Casimir bounds for a Heisenberg magnet on a graph of eight sites and eight bonds

Site i has spin sᵢ and spin vector Sᵢ (ħ = 1). Enclose the lowest eigenvalue E₀ of
  (a) H = S₁·S₂ + 2S₂·S₃ + 2S₂·S₄ + S₃·S₅ + 2S₃·S₆ + 2S₄·S₆ + S₄·S₇ + 2S₆·S₈, with all spins 1
  (b) H = S₁·S₂ + S₂·S₃ + S₂·S₄ + S₃·S₅ + S₃·S₆ + S₄·S₆ + S₄·S₇ + S₆·S₈, with all spins 1/2
  (c) H = −S₁·S₂ + 2S₂·S₃ + 2S₂·S₄ − S₃·S₅ + 2S₃·S₆ + 2S₄·S₆ − S₄·S₇ − S₆·S₈, with all spins 1

Bounds are rounded outwards (lower ones down, upper ones up). Percentages come from the rounded numbers as printed.

(a) Giving each term its own lowest eigenvalue, E₀ ≥ −26. Larger blocks can do better, and the addition of angular momenta solves some of them.

If the spins of two groups of sites add up to p ≥ q, the scalar product of their spin vectors is at least −q(p + 1). Allowing stars (a site with some of its neighbours), write H as the sum of the left sides in
  S₆·S₈ ≥ −1·2 = −2
  S₂·(S₁ + S₃ + S₄) ≥ −1·4 = −4
  S₃·(S₂ + S₅ + S₆) ≥ −4
  S₄·(S₂ + S₆ + S₇) ≥ −4
  S₆·(S₃ + S₄ + S₈) ≥ −4
The shared terms add up: 1 + 1 = 2 for S₆·S₈, S₂·S₃, S₂·S₄, S₃·S₆, S₄·S₆. So E₀ ≥ −18. Allowing bipartite blocks (two groups with every bond between them) gains nothing.

For an upper bound, take the state with
  S₂ + S₅ + S₆ + S₇ (spin 4) and S₁ + S₃ + S₄ + S₈ (spin 4) coupled to spin 0, with scalar product −20
In a group of sites at its largest spin p, Sᵢ acts as sᵢ/p times the group's spin, and an inner bond gives sᵢsⱼ. This gives ⟨H⟩ = −5/4 + 2·(−5/4) + 2·(−5/4) − 5/4 + 2·(−5/4) + 2·(−5/4) − 5/4 + 2·(−5/4) = −65/4 = −16.25.

Hence −18 ≤ E₀ ≤ −16.25, a gap of 11% of the trial energy's depth below the spectrum's mean (at 0). Numerically (uncertified) E₀ ≈ −16.9805, so the lower bound has 58% of the slack.

(b) Term by term, E₀ ≥ −6.

Allowing stars, write H as the sum of the left sides in
  S₁·S₂ ≥ −(1/2)·(3/2) = −3/4
  S₆·S₈ ≥ −3/4
  S₃·(S₂ + S₅ + S₆) ≥ −(1/2)·(5/2) = −5/4
  S₄·(S₂ + S₆ + S₇) ≥ −5/4
So E₀ ≥ −4. Allowing bipartite blocks gains nothing.

For an upper bound, take a + 2b + c − d, where a = (1,2)(3,5)(4,6)(7,8), b = (1,2)(3,5)(4,7)(6,8), c = (1,2)(3,6)(4,7)(5,8), d = (1,5)(2,3)(4,7)(6,8) are products of singlets (↑↓ − ↓↑)/√2. Between two of them, Sᵢ·Sⱼ is −3/4 or 3/4 times the overlap if their bonds link i to j in an odd or even number of steps, and otherwise 0. So
  ⟨a|H|a⟩ = (3/4)(−1 − 1 − 1) = −9/4
  ⟨a|b⟩ = 1/2, ⟨a|H|b⟩ = (3/8)(−1 − 1 − 1 − 1 − 1) = −15/8
  ⟨a|c⟩ = 1/4, ⟨a|H|c⟩ = (3/16)(−1 − 1 − 1 − 1 − 1 − 1) = −9/8
  ⟨a|d⟩ = −1/4, ⟨a|H|d⟩ = (−3/16)(−1 − 1 − 1 − 1 − 1 − 1) = 9/8
  ⟨b|H|b⟩ = (3/4)(−1 − 1 − 1 − 1) = −3
  ⟨b|c⟩ = 1/2, ⟨b|H|c⟩ = (3/8)(−1 − 1 − 1 − 1 − 1) = −15/8
  ⟨b|d⟩ = −1/2, ⟨b|H|d⟩ = (−3/8)(−1 − 1 − 1 − 1 − 1) = 15/8
  ⟨c|H|c⟩ = (3/4)(−1 − 1 − 1) = −9/4
  ⟨c|d⟩ = −1/4, ⟨c|H|d⟩ = (−3/16)(−1 − 1 − 1 − 1 − 1 − 1) = 9/8
  ⟨d|H|d⟩ = (3/4)(−1 − 1 − 1) = −9/4
and ⟨H⟩ = [−9/4 + 4·(−15/8) + 2·(−9/8) − 2·(9/8) + 4·(−3) + 4·(−15/8) − 4·(15/8) − 9/4 − 2·(9/8) − 9/4]/[1 + 4·(1/2) + 2·(1/4) − 2·(−1/4) + 4 + 4·(1/2) − 4·(−1/2) + 1 − 2·(−1/4) + 1] = −96/29 ≤ −3.3103.

Hence −4 ≤ E₀ ≤ −3.3103, a gap of 21% of the trial energy's depth below the spectrum's mean (at 0). Numerically E₀ ≈ −3.4672, so the lower bound has 77% of the slack.

(c) Term by term, E₀ ≥ −20.

Allowing stars, write H as the sum of the left sides in
  −S₁·S₂ ≥ −1
  −S₃·S₅ ≥ −1
  −S₄·S₇ ≥ −1
  −S₆·S₈ ≥ −1
  2S₃·(S₂ + S₆) ≥ −2·1·3 = −6
  2S₄·(S₂ + S₆) ≥ −6
So E₀ ≥ −16. Allowing bipartite blocks gains nothing.

For an upper bound, take the state with
  S₃ + S₄ + S₇ (spin 3) and S₂ + S₆ (spin 2) coupled to spin 1 down, with scalar product −8 and ⟨S₂ᶻ⟩ = ⟨S₆ᶻ⟩ = 1/2, ⟨S₃ᶻ⟩ = ⟨S₄ᶻ⟩ = ⟨S₇ᶻ⟩ = −2/3
  S₁ᶻ = S₈ᶻ = 1, S₅ᶻ = −1
The moments follow from a rule: if spins p and q are coupled to total spin S with Sᶻ = S, the first has the mean z component [S(S+1) + p(p+1) − q(q+1)]/(2S + 2). A bond between separate factors of the state gives ⟨Sᵢᶻ⟩⟨Sⱼᶻ⟩. This gives ⟨H⟩ = −1/2 + 2·(−4/3) + 2·(−4/3) − (−2/3)·(−1) + 2·(−4/3) + 2·(−4/3) − 1 − 1/2 = −40/3 ≤ −13.3333.

Hence −16 ≤ E₀ ≤ −13.3333, a gap of 20% of the trial energy's depth below the spectrum's mean (at 0). Numerically E₀ ≈ −14.6945, so the upper bound has 51% of the slack.